⁵⁶Co in the f7/2–p3/2 shell model with a surface delta force

⁵⁶Co is modelled as seven protons and nine neutrons outside an inert ⁴⁰Ca core, in the finite basis of the orbits 0f7/2 and 1p3/2 at ε = 0 and 2.1 MeV. They interact only through the surface delta force −4πA δ(Ω₁₂), with all radial integrals set to 1 and A = 0.7 MeV for pairs of isospin 0 and 0.5 MeV for isospin 1. Bound the ground-state energy E, the lowest of 14,398 levels.

After allowing for any numerical error, bounds are rounded outwards (lower ones down, upper ones up). Gaps come from the printed numbers.

Diagonal elements of the interaction V, in MeV:
f7/2–f7/2, J = 0…7: −2.00, −1.47, −0.48, −0.69, −0.23, −0.66, −0.12, −1.14
f7/2–p3/2, J = 2…5: −0.96, −1.07, −0.09, −1.87 (T = 0) and −1.03, 0, −0.32, 0 (T = 1)
p3/2–p3/2, J = 0…3: −1.00, −0.84, −0.20, −0.84
Between J = 0 pairs in f7/2, p3/2, V ≈ [−2.00, −1.41; −1.41, −1.00].

Average over all determinants of protons (f7/2)⁷, neutrons (f7/2)⁸ (p3/2)¹. Pair counts times means of the unrounded V, isospin 0 then 1, are 31.5·(−0.9333) + 73.5·(−0.2857) for f7/2–f7/2 and 3.5·(−1.0500) + 11.5·(−0.2500) for f7/2–p3/2. With Σε = 2.1, this centroid gives E ≤ −54.84.

H is the sum over 120 pairs of V + (ε₁ + ε₂)/15, whose lowest eigenvalues, with their (J, T), are at least −2.913 (0, 1), −2.418 (3, 0), −2.413 (5, 0), −2.199 (1, 0) and −1.592 (2, 1). So E ≥ 120·(−2.913) ≥ −349.56. By Yang's bound one pair state holds at most 16·10/(2·24) = 10/3 pairs, so filling the multiplets gives E ≥ 10·(−2.913) + (70/3)·(−2.418) + (110/3)·(−2.413) + 10·(−2.199) + 40·(−1.592) ≥ −259.70.

Minimizing ⟨H⟩ over two-body density matrices that obey necessary conditions gives a lower bound. Coupled to good angular momentum, the matrix has 30 entries, with ⟨T²⟩ ≥ 2. D, Q and G require ⟨O†O⟩ ≥ 0 for O = aa, a†a† and a†a, and T1 and T2 require ⟨O†O + OO†⟩ ≥ 0 for a†a†a† and a†a†a, in blocks labelled by the rank and isospin of O. Where a row's optimum clearly violates a block not yet imposed, one is named. The last row gives up isospin averaging, to fix exactly Z = 7 valence protons.
conditions | blocks, largest size | E ≥ | gap | violated eigenvalue | time
D | 12, 3 | −349.48 | 5277% | G(1, 0): −9.9 | 10 ms
DQ | 24, 3 | −116.80 | 1031% | G(1, 0): −2.6 | 20 ms
DG | 28, 4 | −71.81 | 210% | Q(4, 1): −0.17 | 20 ms
DQG | 40, 4 | −69.87 | 174% | T2(1/2, 1/2): −0.21 | 30 ms
+T1 | 58, 12 | −69.65 | 170% | T2(1/2, 1/2): −0.20 | 60 ms
+T2 | 79, 34 | −65.04 | 86% | – | 0.2 s
+sharp Z | 86, 68 | −63.86 | 65% | – | 2 s
From above, Hartree–Fock (0.3 s) gives −58.53 and diagonalization (14,398 states, 3 s) gives −60.32. So −63.86 ≤ E ≤ −60.32 MeV, with the lower bound from the +sharp Z row, whose own certificate isn't printed. Gaps to that upper bound are shares of 5.48 MeV, the trial state's gain below the centroid.

In the trial state, the DQG certificate's squares make up its gap of 9.55 MeV (G 76%, Q 24%). Of its 16 G blocks, these matter most. Listed, from unrounded values, are the lowest eigenvalue at the DQ optimum, the MeV lost if the block is dropped, its squares' value in the trial state, and the main transitions in its leading square.
block | eigenvalue | loss | value | transitions
(1, 0) | −2.58 | 3.3 | 0.57 | 94% f7/2→f7/2, 6% p3/2→p3/2
(2, 1) | −0.46 | 1.3 | 1.53 | 51% p3/2→f7/2, 25% f7/2→f7/2, 19% p3/2→p3/2
(5, 0) | −2.09 | 1.2 | 1.55 | 53% p3/2→f7/2, 26% f7/2→p3/2, 21% f7/2→f7/2
(3, 0) | −2.58 | 1.1 | 1.21 | 44% p3/2→f7/2, 31% p3/2→p3/2, 13% f7/2→f7/2
(3, 1) | −0.57 | 0.86 | 2.05 | 41% f7/2→f7/2, 33% p3/2→p3/2, 19% p3/2→f7/2
(2, 0) | −2.09 | 0.20 | 0.25 | 64% p3/2→f7/2, 26% f7/2→p3/2, 7% p3/2→p3/2
(0, 1) | 0.95 | 0.022 | 0.12 | 97% f7/2→f7/2

The orbits' occupations (uncertified), and the number of pairs in the fullest J = 0 isotriplet, with I the total spin:
optimum | f7/2 | p3/2 | pairs | ⟨I²⟩
DQ | 11.44 | 4.56 | 28.92 | −508.3
DQG | 11.64 | 4.36 | 4.07 | 0.0
+T1 | 11.60 | 4.40 | 4.19 | 0.0
+T2 | 12.91 | 3.09 | 2.95 | 3.3
Hartree–Fock | 12.55 | 3.45 | 2.00 | 29.3
diagonalization | 12.75 | 3.25 | 2.32 | 12.0

The lowest level of each of these spins, with the same H, has these two lower bounds and upper bound:
I | DQG | +T2, proton number fixed exactly | E ≤
0 | −69.87 | −63.86 | −60.06
1 | −69.81 | −63.79 | −59.98
2 | −69.68 | −63.64 | −60.16
3 | −69.48 | −63.40 | −60.32
4 | −69.21 | −63.07 | −60.22
5 | −68.86 | −62.64 | −59.81
6 | −68.43 | −62.08 | −58.85
These figures can't order I = 0, 1, 2, 4, 5 or 6 against I = 3.